Partition function of an Ising spin glass on a wheel of 12 spokes

Spins σ = ±1 on sites a to m have H = −ΣJσσ′ over 24 bonds.
J = 1: ab, ac, ad, af, ag, aj, bm, cd, de, gh, hi, ij, kl
J = −1: ae, ah, ai, ak, al, am, bc, ef, fg, jk, lm
Bound ln Z at kT = 2.

Bounds are rounded outwards (lower ones down, upper ones up), and the gaps between them come from the printed numbers.

As a trial state, keep only the tree ac, af, ai, ak, bm, cd, ef, gh, hi, jk, kl, lm. Correlations multiply along it, with t = tanh(1/2) = 0.4621, so the other bonds' J⟨σσ⟩ are: ab via klm, t⁴; ad via c, t²; ae via f, t²; ag via ih, −t³; ah via i, t²; aj via k, t²; al via k, t²; am via kl, −t³; bc via mlka, −t⁵; de via caf, −t⁴; fg via aih, t⁴; ij via ak, −t³. Gibbs–Bogoliubov adds (5t² − 3t³ + t⁴ − t⁵)/T to 13 ln 2 + 12 ln cosh(1/2), so ln Z ≥ 10.850. Retuning the tree's correlations gives 10.991, with ak moving most, to −0.71.

If a random tree contains each bond with probability ρ, then H is the mean of tree models with couplings J/ρ, and convexity bounds ln Z from above. With the two trees
ac, ae, ag, aj, bc, bm, de, fg, hi, ij, kl, lm
ab, ad, af, ah, ai, ak, al, am, cd, ef, gh, jk
equally likely, ln Z ≤ 13 ln 2 + 12 ln cosh(1) ≤ 14.217. Over all 103,680 spanning trees, ρ is the effective resistance: 161/360 on ab, ac, ad, ae, af, ag, ah, ai, aj, ak, al, am; 199/360 on bc, bm, cd, de, ef, fg, gh, hi, ij, jk, kl, lm. That gives 14.245.

Any n sites can hold Σρ ≤ n − 1, and within that limit the best ρ evens out |J|/ρ. The densest part is the whole graph, with Σ|J| = 24 for twelve tree bonds. So ln Z ≤ 13 ln 2 + 12 ln cosh(1) ≤ 14.217, whatever the signs.

Splitting Z by the relative signs of some spins merges them into one, which feels the sum of their fields. Each line bounds one branch's ln Z with its own best ρ, after any constant ΣJσσ′/T among the merged spins.
a = b: field d − e + f + g − h − i + j − k − l; 1/2 + 12 ln 2 + 9 ln cosh(17/18) + 2 ln cosh(1/2) ≤ 12.5873
a = −b: field 2c + d − e + f + g − h − i + j − k − l − 2m; −1/2 + 12 ln 2 + 11 ln cosh(23/22) ≤ 12.9749
a = b = g: field d − e − i + j − k − l; 1 + 11 ln 2 + 4 ln cosh(7/8) + 2 ln cosh(3/4) + 4 ln cosh(1/2) ≤ 10.9900
a = b = −g: field d − e + 2f − 2h − i + j − k − l; 11 ln 2 + 8 ln cosh(1) + 2 ln cosh(1/2) ≤ 11.3351
a = −b = g: field 2c + d − e − i + j − k − l − 2m; 11 ln 2 + 8 ln cosh(1) + 2 ln cosh(1/2) ≤ 11.3351
a = −b = −g: field 2c + d − e + 2f − 2h − i + j − k − l − 2m; −1 + 11 ln 2 + 4 ln cosh(9/8) + 6 ln cosh(13/12) ≤ 11.7448
The table sums Z over these branches and those of further splits, giving each its own retuned tree for the lower bound. The spins are picked greedily for the upper bound, in an untimed search. Gaps are relative to ln Z − 13 ln 2, which by enumeration is 2.511.
spins merged | ln Z ≥ | ln Z ≤ | gap | time
ab | 11.168 | 13.493 | 93% | 0.1 s
abg | 11.288 | 12.774 | 59% | 0.2 s
abgj | 11.407 | 12.244 | 33% | 0.4 s
abgjd | 11.487 | 11.816 | 13% | 0.5 s
abgjdl | 11.518 | 11.538 | 0.80% | 0.5 s
abgjdle | 11.520 | 11.529 | 0.36% | 0.6 s
abgjdleh | 11.521 | 11.522 | 0.040% | 0.3 s

Of twelve rings of 3 bonds, abc, abm, ade, afg, agh, aij and alm are frustrated; of twelve rings of 4 bonds, abcd, acde, adef, aefg, aghi, ahij, aijk and aklm are frustrated. Enumeration gives the levels −14 (×6), −12 (×52), −10 (×182), −8 (×380), … and ln Z = 11.522. Bethe's choice ρ = 1 gives 11.894, which the bounds already show to be too high. At other temperatures, without branching, ln Z is bounded as follows.
T | tree ≥ | exact | reweighted ≤
8 | 9.11 | 9.19 | 9.39
4 | 9.46 | 9.71 | 10.46
1 | 16.36 | 16.87 | 24.92
1/2 | 29.51 | 29.95 | 48.70